Exact dimer ground states of a spin-½ chain with one dimer and a lone spin per cell

Each cell n ∈ ℤ has spins aₙ, bₙ and cₙ of length ½ (ħ = 1), in that order. With Tₙ = aₙ + bₙ,

H = D + λV, D = Σₙ 0.5 Tₙ², V = Σₙ [aₙ·Tₙ₊₁ + 2 cₙ·Tₙ + bₙ₊₁·Tₙ].

Singlets on these dimers have energy 0. Bracket the range −λ₋ ≤ λ ≤ λ₊ in which no state is lower.

Bounds are rounded outwards (lower ones down, upper ones up). Percentages come from the printed bounds.

If C is a spin, or a sum of spins, outside a dimer of total spin T, and has length at most ℓ, then −r T²/2 ≤ C·T ≤ ℓ T²/2, with r = 1 for ℓ = ½ and ℓ + 1 otherwise, the triplet being the worst case. H ≥ 0 as long as each dimer's term in D pays for its terms in λV.

For λ > 0, the terms of V, grouped by dimer, obey (aₙ₋₁ + cₙ + bₙ₊₁)·Tₙ + cₙ·Tₙ ≥ −(5/2 + 1) Tₙ²/2, so λ₊ ≥ 2/7.

Any state with ⟨λV⟩ < 0 wins once |λ| > ⟨D⟩/|⟨V⟩|. Trial states that gained little or nothing are left out. As a product state that repeats every two cells, couple a₁ with b₂ to a singlet, so that ⟨a₁·b₂⟩ = −3/4; likewise b₁ with c₁; likewise a₂ with c₂. Per cell this has ⟨D⟩ = 3/4 and ⟨V⟩ = −9/4, so λ₊ ≤ 1/3. The best state of a finite run, with singlets and unpolarized lone spins elsewhere, gives λ₊ ≤ 0.3261 on a₁…b₃ (total spin 0), 0.3195 on a₁…c₃ (½), 0.3156 on a₁…b₄ (½) and 0.3115 on a₁…c₄ (0). Matrix-product states of bond dimension χ give λ₊ ≤ 0.27452/0.88302 ≤ 0.3109 (χ = 8), 0.7626/2.4977 ≤ 0.3054 (χ = 16) and 0.7325/2.4048 ≤ 0.3046 (χ = 32). Sharing each term among its copies in a cluster, equally or optimally, gives these lower bounds on λ₊:

best cluster tried of each length | equal shares | optimized | short of 0.3046 by | time
a₁…b₂ | 0.216 | 0.2499 | 18% | 0.01 s
a₁…c₂ | 0.2499 | 0.2499 | 18% | 0.02 s
a₁…a₃ | 0.2499 | 0.2499 | 18% | 0.02 s
a₁…b₃ | 0.217 | 0.292 | 4.1% | 0.03 s
a₁…c₃ | 0.268 | 0.292 | 4.1% | 0.05 s
a₁…a₄ | 0.268 | 0.292 | 4.1% | 0.1 s
a₁…b₄ | 0.236 | 0.2958 | 2.9% | 0.6 s
a₁…c₄ | 0.274 | 0.2958 | 2.9% | 3 s

So 0.2958 ≤ λ₊ ≤ 0.3046. The lower bound comes from the row a₁…b₄, and the upper from the state with χ = 32, by separate certificates that are not printed.

For λ < 0, the terms of −V, grouped by dimer, obey −(aₙ₋₁ + cₙ + bₙ₊₁)·Tₙ − cₙ·Tₙ ≥ −(3/2 + 1/2) Tₙ²/2, so λ₋ ≥ 1/2.

As a product state that repeats every cell, point a₁, b₁, c₁ up. Per cell this has ⟨D⟩ = 1 and ⟨V⟩ = 2, so λ₋ ≤ 1/2. So λ₋ = 1/2 exactly.